Ising tree of seven spins with a uniform cavity mode

With Pauli matrices X, Y, Z, and no cut-off on the quanta, whose energy is the unit,
H = h + a†a + gV(a + a†), g = 0.3,
h = 0.25(X₁ + X₂ + X₃ + X₄ + X₅ + X₆ + X₇) + 0.5(Z₁Z₂ + Z₂Z₃ + Z₂Z₇ + Z₃Z₄ + Z₃Z₅ + Z₃Z₆),
V = X₁ + X₂ + X₃ + X₄ + X₅ + X₆ + X₇.
Enclose the lowest energy E.

Bounds are rounded outwards (lower ones down, upper ones up). Gaps come from the printed numbers.

h has the lowest level −3.340. With |A|² = A†A, dropping |a + gV|² leaves h − 0.09V² ≥ −6.499, where
V² = 7 + 2(X₁X₂ + X₁X₃ + X₁X₄ + X₁X₅ + X₁X₆ + X₁X₇ + X₂X₃ + X₂X₄ + X₂X₅ + X₂X₆ + X₂X₇ + X₃X₄ + X₃X₅ + X₃X₆ + X₃X₇ + X₄X₅ + X₄X₆ + X₄X₇ + X₅X₆ + X₅X₇ + X₆X₇).
The bound ignores the commutators
C = [h, V] = i(Y₁Z₂ + Z₁Y₂ + Y₂Z₃ + Z₂Y₃ + Y₂Z₇ + Z₂Y₇ + Y₃Z₄ + Z₃Y₄ + Y₃Z₅ + Z₃Y₅ + Y₃Z₆ + Z₃Y₆),
D = [V, C] = 4(Y₁Y₂ − Z₁Z₂ + Y₂Y₃ − Z₂Z₃ + Y₂Y₇ − Z₂Z₇ + Y₃Y₄ − Z₃Z₄ + Y₃Y₅ − Z₃Z₅ + Y₃Y₆ − Z₃Z₆),
C†C = 12 + 2(X₁X₂ + Y₁Y₃ + Z₁Z₃ + Y₁Y₇ + Z₁Z₇ + X₂X₃ + Y₂Y₄ + Z₂Z₄ + Y₂Y₅ + Z₂Z₅ + Y₂Y₆ + Z₂Z₆ + X₂X₇ + X₃X₄ + X₃X₅ + X₃X₆ + Y₃Y₇ + Z₃Z₇ + Y₄Y₅ + Z₄Z₅ + Y₄Y₆ + Z₄Z₆ + Y₅Y₆ + Z₅Z₆) + 2(Y₁Z₂Y₃Z₄ + Y₁Z₂Z₃Y₄ + Z₁Y₂Y₃Z₄ + Z₁Y₂Z₃Y₄ + Y₁Z₂Y₃Z₅ + Y₁Z₂Z₃Y₅ + Z₁Y₂Y₃Z₅ + Z₁Y₂Z₃Y₅ + Y₁Z₂Y₃Z₆ + Y₁Z₂Z₃Y₆ + Z₁Y₂Y₃Z₆ + Z₁Y₂Z₃Y₆ + Y₂Y₃Z₄Z₇ + Y₂Z₃Y₄Z₇ + Z₂Y₃Z₄Y₇ + Z₂Z₃Y₄Y₇ + Y₂Y₃Z₅Z₇ + Y₂Z₃Y₅Z₇ + Z₂Y₃Z₅Y₇ + Z₂Z₃Y₅Y₇ + Y₂Y₃Z₆Z₇ + Y₂Z₃Y₆Z₇ + Z₂Y₃Z₆Y₇ + Z₂Z₃Y₆Y₇).

Eigenstates have ⟨[H, Va]⟩ = ⟨(C − V)a − gV²⟩ = 0. Adding cg times this and its adjoint turns the square into |a + g(1 − c)V − gcC|², and leaves h − g²[(1 + c²)V² − c(1 − c)D + c²C†C]. Its lowest level, a lower bound on E for any c, is at least −6.483 at c = 0.02, −6.478 at 0.03, −6.471 at 0.05, −6.482 at 0.1 and −6.532 at 0.15 (near the best of eleven values tried, 80 ms in all). For c = 0.05 the operator is
h − 0.090225V² + 0.004275D − 0.000225C†C.

The adiabatic bound works with the coordinate q = (a + a†)/2 instead. The zero-point energy of an oscillator of frequency κ gives a†a ≥ (1 − κ²)q² − (1 − κ)/2, and what is left can be minimized at each q. The lowest level of h + 0.6qV is concave in q, so it lies above its chords, and its slope is at most 4.2 in size. At q = −2.8, −2.4, …, 2.8 it is at least −10.277, −8.653, −7.059, −5.531, −4.182, −3.289, −3.001, −3.34, −4.281, −5.654, −7.19, −8.787, −10.413, −12.055, −13.706. With κ = 0.05 the worst piece is −2.203 − 4.105q + 0.9975q² − 0.475, at q ≈ 2.058, so E ≥ −6.902. A finer and wider grid gives −6.901 at κ = 0.05, and a coherent state at q = 2 gives E ≤ −6.412.

Ritz gives −4.184 with 1 quantum, −4.897 with 2, −5.763 with 4, −6.349 with 8 and −6.425360 with 16. From below, E ≥ x if every 128×128 pivot Fₙ = h + n − x − (n + 1)g²VFₙ₊₁⁻¹V is positive, where a completed square shows Fₙ ≥ n/2 for large n. With that and Ritz at 35 quanta, E is in [−6.4253848, −6.4253847] (1 s). Relative to the shift from h's level (≈ 3.09) the gaps are 2.4% (square), 1.5% (commutator) and 15% (adiabatic).

uncertified means | h | V² | D | C†C
lowest level at c = 0 | −2.37 | 45.84 | 10.42 | 23.55
at c = 0.05 | −2.34 | 46.23 | 9.78 | 23.62
Ritz state, with ⟨a†a⟩ ≈ 4.2 | −2.25 | 46.97 | 8.31 | 24.02

As g varies, with the lower bounds on the left:
g | square | commutator (c) | adiabatic (κ) | E | coherent state
0.075 | −3.424 | −3.413 (0.15) | −3.592 (0.75) | [−3.402, −3.401] | −3.385
0.15 | −3.783 | −3.749 (0.15) | −4.051 (0.3) | [−3.701, −3.700] | −3.643
0.225 | −4.770 | −4.734 (0.1) | −5.119 (0.1) | [−4.675, −4.674] | −4.646
0.3 | −6.499 | −6.471 (0.05) | −6.901 (0.05) | [−6.426, −6.425] | −6.412
0.45 | −11.839 | −11.823 (0.03) | −12.295 (0.05) | [−11.798, −11.797] | −11.794
0.6 | −19.488 | −19.478 (0.02) | −19.962 (0) | [−19.462, −19.461] | −19.457